Two charged anyons with statistics parameter 1/3 in a trap, between two solvable couplings

Two anyons in a plane gain the phase exp(iπα), α = 1/3, on exchange, and their wavefunction vanishes at contact. They have H = ½(p₁² + p₂² + r₁² + r₂²) + V in oscillator units, with V = 1/r at distance r. E is the lowest level with relative angular momentum 2 + α and an unexcited centre of mass.

Bounds are rounded outwards (lower ones down, upper ones up), and λ's fraction of the way between the solvable couplings is rounded down. Relative errors come from the printed numbers.

Write the state as f(r) times the free r^(7/3) exp(−r²/4). On f, H = 13/3 + K + V, and means ⟨…⟩ have the weight r^(17/3) exp(−r²/2). Here Krᵏ = k rᵏ − k(k + 14/3) rᵏ⁻². With V = λ/r and ε = E − 13/3, f = Σcₖrᵏ needs k(k + 14/3)cₖ = λcₖ₋₁ + (k − 2 − ε)cₖ₋₂, with c₀ = 1.

At λ = 0, f = 1 has ε = 0.

To end at degree 1 the series needs ε = 1, and then c₁ = (3/17)λ and c₂ = −3/40 + (9/680)λ². The largest zero of c₂, λ² = 17/3, λ ≈ 2.38048, gives the nodeless ground state f ≈ 1 + 0.4201r.

ε(λ) is concave, being a minimum of linear functions, and λ = 1 lies at least 0.42008 of the way from 0 to 2.38048, so ε ≥ 0.42008 ≥ 0.420. The two exact states, used as trial states, give the tangents 1 × 0.43893 ≤ 0.4390 and 1 − 1.38048 × 0.40271 ≤ 0.4441, whose slopes are their means of 1/r. The chord can be rescaled. Give the first problem 0.6 of the relative kinetic energy and 0.514 of the trap, and the second the rest. They use 2.38048(0.4³ × 0.486)^¼ ≈ 0.9997 of λ, so ε ≥ (10/3)√(0.6 × 0.514) + (13/3)√(0.4 × 0.486) − 10/3 ≥ 0.4283.

At λ = 1 itself, take ε = 0.176, the best from a scan, and stop at degree 1, working with exact coefficients and rounding only for display:
f ≈ 1 + (3/17)r
(K + V − 0.176)f ≈ 0.0004706 + 0.1454r.
Both are positive, so Barta gives ε ≥ 0.176.

⟨Krᵏ⟩ = 0 and ⟨r⟩ = μ = √2 Γ(23/6)/Γ(10/3) ≈ 2.487298 give ⟨r²⟩ = 20/3. So Barta's unrounded f has ⟨f²⟩ ≈ 2.0855, mean 0.176 + 0.255784 and variance 0.002331. The second level is 2 at λ = 0, and it rises with λ, so Temple subtracts 0.002331/(2 − 0.431784).

Against the estimate ε ≈ 0.43064102 from 14 powers:
method | ε | relative error
chord | ≥ 0.420 | 2.5%
rescaled chord | ≥ 0.4283 | 0.54%
series of degree 1 | ≥ 0.176 | 59%
Temple | ≥ 0.43029 | 0.082%
better tangent | ≤ 0.4390 | 1.9%
mean of Barta's f | ≤ 0.4318 | 0.27%
Hence 4.76362 ≤ E ≤ 4.7652.